Ground-state bootstrap of coupled anharmonic modes

On the whole of ℝ³, with ħ = 1, H = ½(p_x² + p_y² + p_z²) + V and
  V = 2x² + 0.1x⁴ + 0.5y² + 0.5y⁴ + 2z² + 0.25z⁴ + 0.1xy + 0.5xy³ + 0.5y²z².
Bound the ground energy E₀ on both sides.

Bounds, including derived ones, are rounded outwards (lower ones down, upper ones up). Widths and growth factors come from the printed numbers, and keep two significant digits.

The ground state is invariant under z → −z and (x, y) → (−x, −y). The partial derivatives of V are
  V_x = 0.4x³ + 0.5y³ + 4x + 0.1y
  V_y = 1.5xy² + 2y³ + yz² + 0.1x + y
  V_z = y²z + z³ + 4z
Stationarity, ⟨[H, O]⟩ = 0, gives
  O = xp_x: ⟨p_x²⟩ = 0.4⟨x⁴⟩ + 0.5⟨xy³⟩ + 4⟨x²⟩ + 0.1⟨xy⟩
  O = yp_y: ⟨p_y²⟩ = 1.5⟨xy³⟩ + 2⟨y⁴⟩ + ⟨y²z²⟩ + 0.1⟨xy⟩ + ⟨y²⟩
  O = zp_z: ⟨p_z²⟩ = ⟨y²z²⟩ + ⟨z⁴⟩ + 4⟨z²⟩
  O = xp_y − yp_x: −0.4⟨x³y⟩ + 1.5⟨x²y²⟩ + 2⟨xy³⟩ + ⟨xyz²⟩ − 0.5⟨y⁴⟩ + 0.1⟨x²⟩ − 3⟨xy⟩ − 0.1⟨y²⟩ = 0
So E₀ = ⟨ε⟩, with ε = 0.3x⁴ + 1.5xy³ + 1.5y⁴ + 1.5y²z² + 0.75z⁴ + 4x² + 0.2xy + y² + 4z².

Every state has ⟨O†O⟩ ≥ 0, and the ground state also has ⟨O†[H, O]⟩ ≥ 0, as O cannot lower its energy. For O = ∂_x + W, with a polynomial W, these are ⟨P⟩ ≥ 0 and ⟨N⟩ ≥ 0, where
  P = xV_x + W² − W_x, N = ½V_xx − 2WV_x + 0.5|∇W|², and likewise in the other variables.

From below:
  O = ∂_x + 2x + 0.1y: P₁ = 0.4x⁴ + 0.5xy³ + 8x² + 0.5xy + 0.01y² − 2
  O = ∂_y + 0.1x + 1.4y: P₂ = 1.5xy³ + 2y⁴ + y²z² + 0.01x² + 0.38xy + 2.96y² − 1.4
  O = ∂_z + 2.1z: P₃ = y²z² + z⁴ + 8.41z² − 2.1
  ε − 0.5P₁ − 0.5P₂ − 0.5P₃ = 0.1x⁴ + 0.5xy³ + 0.5y⁴ + 0.5y²z² + 0.25z⁴ − 0.005x² − 0.24xy − 0.485y² − 0.205z² + 2.75
This equals 2.58 + 0.33y²z² + vᵀGv, where the positive pivots of G's Gaussian elimination show that it is a sum of squares:
  v = (z², y², xy, x², 1), G = [0.25, 0.085, 0, 0, −0.1025; 0.085, 0.5, 0.25, −0.082, −0.2425; 0, 0.25, 0.164, 0, −0.12; 0, −0.082, 0, 0.1, −0.0025; −0.1025, −0.2425, −0.12, −0.0025, 0.17], pivots ≈ 0.25, 0.47, 0.031, 0.025, 0.0086
Hence E₀ ≥ 2.58.

From above:
  O = ∂_x + 2.1x: N₄ = −1.68x⁴ − 2.1xy³ − 16.2x² − 0.42xy + 4.205
  O = ∂_y + 2y: N₅ = −6xy³ − 8y⁴ − 4y²z² + 1.1xy − y² + 0.5z² + 2.5
  O = ∂_z + 2.3z: N₆ = −4.6y²z² − 4.6z⁴ + 0.5y² − 16.9z² + 4.645
  −ε − 0.25N₄ − 0.28N₅ − 0.22N₆ = 0.12x⁴ + 0.705xy³ + 0.74y⁴ + 0.632y²z² + 0.262z⁴ + 0.05x² − 0.403xy − 0.83y² − 0.422z² − 2.77315
This equals −3.05 + Σ vᵀGv:
  v = (z², y², xy, x², 1), G = [0.262, 0.2765, 0.081, −0.0475, −0.211; 0.2765, 0.74, 0.3525, −0.11, −0.415; 0.081, 0.3525, 0.22, 0, −0.2015; −0.0475, −0.11, 0, 0.12, 0.025; −0.211, −0.415, −0.2015, 0.025, 0.27685], pivots ≈ 0.26, 0.45, 0.036, 0.033, 0.0091
  v = (yz, xz), G = [0.079, −0.081; −0.081, 0.095], pivots ≈ 0.079, 0.012
Hence E₀ ≤ 3.05.

Give weight 1 to x, y and z and weight 2 to each momentum. Both conditions, for all O up to a total weight, and stationarity, for products of two such O, form a semidefinite program in the moments. Its least and greatest ⟨H⟩ bound E₀, and its duals are checked exactly. The width between the bounds is relative to the zero-point energy, E₀ − min V ≈ 2.78.

constraints | free moments | lower | upper | width | seconds
⟨V⟩ with position moments only | 13 | −0.0001 | none | — | 0.03
weight 2, without ⟨O†[H, O]⟩ ≥ 0 | 12 | 2.63 | none | — | 0.04
weight 2 (13 operators) | 12 | 2.63 | 3.03 | 0.14 | 0.06
weight 3 (32 operators) | 32 | 2.78410 | 2.7943 | 0.0037 | 0.1
weight 4 (71 operators) | 65 | 2.7847279 | 2.784800 | 2.6×10⁻⁵ | 0.9
weight 5 (140 operators) | 129 | 2.78472997 | 2.78473001 | 1.4×10⁻⁸ | 7

Trial states give E₀ ≤ 2.7912 (Hartree product) and E₀ ≤ 2.78472998 (24 oscillator states a variable). The bootstrap's upper bound passes the first at weight 4.

With constraints left out at weight 3, each bound's distance from the opposite end of the best interval, [2.78472997, 2.78472998], grows by the factor in brackets:

restriction | lower | upper
no O above weight 2 mixes variables | 2.770 (×23) | 2.817 (×3.4)
⟨O†O⟩ only without momenta | 1.64 (×1800) | 3.00 (×22)
⟨O†[H, O]⟩ ≥ 0 only to weight 2, stationarity kept | 2.63 (×250) | 3.03 (×26)
⟨O†O⟩ only to weight 2 | 2.63 (×250) | 3.03 (×26)
no O of weight 3 acts on x | 2.763 (×34) | 2.814 (×3.1)

The same constraints bound other means. The further columns are uncertified.

mean of | certified at weight 3 | a loose optimum at weight 2, without ⟨O†[H, O]⟩ ≥ 0 | Hartree product state
x² | [0.24340, 0.24374] | 0.2527 | 0.24
y² | [0.2948, 0.3028] | 0.37 | 0.30
z² | [0.22417, 0.22494] | 0.24 | 0.22
xy | [−0.02072, −0.02001] | −0.017 | 0 within 10⁻⁴
y²z² | [0.0645, 0.0685] | 0.052 | 0.066
x²z² | [0.0545, 0.0558] | 0.037 | 0.054
x⁴ | [0.1759, 0.1787] | 0.09395 | 0.17
p_x² | [1.03245, 1.03328] | 0.99 | 1.04

The loose optimum has ⟨x⁴⟩/⟨x²⟩² = 1.47, while the true ratio is in [2.960, 3.017]. The variance of z is at least 0.224, so the dipole sum rule makes its polarizability at least 4 × 0.224² ≥ 0.200. The harmonic approximation min V + ½Σω, with min V ≈ 0 and ω ≈ 1.00, 2, 2.00, gives 2.5, which is provably too low.